A conformal image of the disc, of degree 7 and with twofold symmetry

The region is the image of |z| < 1 under f = z + z³/3 + z⁵/5 + z⁷/14. Bound the lowest eigenvalue λ of the continuum −∇² with a hard wall.

Bounds are rounded outwards (lower ones down, upper ones up). Gaps and percentages come from the printed bounds.

Here f′ = 1 + z² + z⁴ + z⁶/2. As (1 − z²)f′ = 1 − z⁶/2 − z⁸/2 has a positive real part, f is close-to-convex and so one-to-one (Kaplan). Pulled back to the disc, with z = r exp(iθ), the problem is −∇²ψ = λ|f′|²ψ. The area is π(1 + 1/3 + 1/5 + 1/28) ≤ 1.56905π, so with j = 2.4048255…, Faber–Krahn gives λ ≥ j²/1.56905 ≥ 3.685. The trial state 1 − r² gives λ ≤ 1/(1/6 + 1/60 + 1/210 + 1/2016) ≤ 5.303. The torsion function solves −∇²w₁ = |f′|² term by term:

source | term of w₁ | ∫source×w₁/π
1 | (1 − r²)/4 | 0.15528
r⁴ | (1 − r⁶)/36 | 0.02784
r⁸ | (1 − r¹⁰)/100 | 0.01157
r¹²/4 | (1 − r¹⁴)/784 | 0.00159
2r² × cos 2θ | (r² − r⁴)/6 × cos 2θ | 0.02093
2r⁶ × cos 2θ | (r² − r⁸)/30 × cos 2θ | 0.00877
r¹⁰ × cos 2θ | (r² − r¹²)/140 × cos 2θ | 0.00241
2r⁴ × cos 4θ | (r⁴ − r⁶)/10 × cos 4θ | 0.00423
r⁸ × cos 4θ | (r⁴ − r¹⁰)/84 × cos 4θ | 9/7840
r⁶ × cos 6θ | (r⁶ − r⁸)/28 × cos 6θ | 1/3136

The last column adds up to m₁ ≤ 0.23409. The disc with the same torsional rigidity πm₁ has a lower level (Kohler-Jobin), so λ ≥ j²/√(8m₁) ≥ 4.2260. Iterate −∇²wₙ₊₁ = |f′|²wₙ exactly, with mₙ = ∫|f′|²wₙ/π and m₀ = area/π. Then wₙ has the energy m₂ₙ₋₁/m₂ₙ, an upper bound, and the variance m₂ₙ₋₂/m₂ₙ − (m₂ₙ₋₁/m₂ₙ)². From below, Payne–Rayner's (∫ψ)² ≥ (4π/λ)∫ψ² gives λ²ⁿ⁺¹ ≥ 4/m₂ₙ, and Temple can use λ₂ ≥ 7.37, twice Faber–Krahn's bound (Krahn–Szegő).

n | m₂ₙ₋₁ | m₂ₙ | variance | Payne–Rayner | Temple | upper | Temple's gap/upper | time so far
1 | 0.234088 | 0.0462537 | 8.31 | 4.4221 | 1.462 | 5.061 | 71% | 3 ms
2 | 0.00945451 | 0.00194730 | 0.18 | 4.5975 | 4.783 | 4.8552 | 1.5% | 10 ms
3 | 0.000401976 | 8.30420×10⁻⁵ | 0.0178 | 4.6662 | 4.8336 | 4.8407 | 0.15% | 50 ms

The best mixtures of the first two, three and four iterates put λ in [4.802, 4.845], [4.8375, 4.8387] and [4.838570, 4.838574]. Against the last upper bound, Faber–Krahn is 24% too low, and Kohler-Jobin 13%.